Two-photon Rabi model with a Kerr term: can a converged truncation be trusted?

A doublet (σz = ±1, σ₊ = σ₋† = |↑⟩⟨↓|) couples to an untruncated oscillator a. In units of a's quantum,
H = a†a + 4σz + 0.001a†²a² + 0.55(a² + a†²)(σ₊ + σ₋).
Among the states that H connects to |1,↓⟩ (one quantum), the lowest level seems to settle when a few are kept. Is that plateau the sector's ground energy?

Bounds are rounded outwards (lower ones down, upper ones up). Gaps and percentages come from the printed numbers, and the percentage for the plateau is rounded up.

a²σ₊ annihilates |1,↓⟩, and a†²σ₊ and a†²σ₋ alternately generate |1,↓⟩, |3,↑⟩, |5,↓⟩, |7,↑⟩, |9,↓⟩, …. In this chain d(n) = ⟨n|H|n⟩ and β(n) = ⟨n−1|H|n⟩², counting sites from 0.
|4j+1,↓⟩: d(2j) = (4j+1) − 4 + 0.001(4j+1)(4j) = 0.016j² + 4.004j − 3, β(2j) = 0.3025(4j+1)(4j).
|4j+3,↑⟩: d(2j+1) = (4j+3) + 4 + 0.001(4j+3)(4j+2) = 0.016j² + 4.02j + 7.006, β(2j+1) = 0.3025(4j+3)(4j+2).
Thus d = −3, 7.006, 1.02, 11.042, 5.072, 15.11, 9.156, 19.21, … and β = 0, 1.815, 6.05, 12.705, 21.78, 33.275, 47.19, 63.525, ….

Cut after sites 1, 2, 3, 4, 6 and 8, the chain gives the upper bounds −3.17821, −3.20668, −3.21574, −3.21862, −3.22027 and −3.22061.

Further along, a flat wave of alternating sign has about this energy:
n | (d(n) + d(n+1))/2 | β(n+1) | β(n+2) | mean d minus both √β
2 | 6.031 | 12.705 | 21.78 | −2.20
4 | 10.091 | 33.275 | 47.19 | −2.55
10 | 22.463 | 153.065 | 181.5 | −3.38
20 | 43.723 | 546.315 | 598.95 | −4.12
40 | 88.643 | 2058.815 | 2159.85 | −3.21
100 | 242.603 | 12404.315 | 12650.55 | 18.8
200 | 563.203 | 49006.815 | 49495.05 | 119
400 | 1444.403 | 194811.815 | 195784.05 | 561

For any weight q > 0, a link can lower the energy by at most qψ(n)² + (β/q)ψ(n−1)², by a completed square. So H ≥ diag R, with R(n) = d(n) − q(n) − β(n+1)/q(n+1) and q(0) = 0. The weights q(2j) = 0.55(4j+1) and q(2j+1) = 0.625(4j+3) give, for n ≥ 1,
R(2j) = 0.016j² + 4.004j − 3 − 0.55(4j+1) − 0.484(4j+2) = 0.016j² − 0.132j − 4.518,
R(2j+1) = 0.016j² + 4.02j + 7.006 − 0.625(4j+3) − 0.55(4j+4) = 0.016j² − 0.68j + 2.931.
So the lowest energy is E ≥ R(8) = −4.79.

Now keep up to 39 sites exact. For the tail, q(2j) = 0.5(4j+1) and q(2j+1) = 0.55(4j+3) give, for n ≥ 1,
R(2j) = 0.016j² + 4.004j − 3 − 0.5(4j+1) − 0.55(4j+2) = 0.016j² − 0.196j − 4.6,
R(2j+1) = 0.016j² + 4.02j + 7.006 − 0.55(4j+3) − 0.605(4j+4) = 0.016j² − 0.6j + 2.936.
Positive Schur pivots on those sites prove each lower bound. With S = d(0) − E ≈ 0.221:
last site kept | lower (pivots) | upper (chain cut there) | gap/S | time
4 | −5.20 (tail) | −3.21 | 9.0 | 4 ms
9 | −5.20 (tail) | −3.22 | 9.0 | 4 ms
15 | −5.15 (tail) | −3.22 | 8.7 | 6 ms
22 | −4.65 (tail) | −3.22 | 6.5 | 6 ms
30 | −3.64 (tail) | −3.22 | 1.9 | 5 ms
38 | −3.2207821 | −3.2207802 | 8.6e-6 | 7 ms
(tail): set by the least R further out.

So the plateau is the lowest level, to within 0.08% of S. The last trial state peaks on site 0, |1,↓⟩, with ⟨a†a⟩ ≈ 1.15 and ⟨σz⟩ ≈ −0.944 (uncertified). The first bound is short by 710% of S.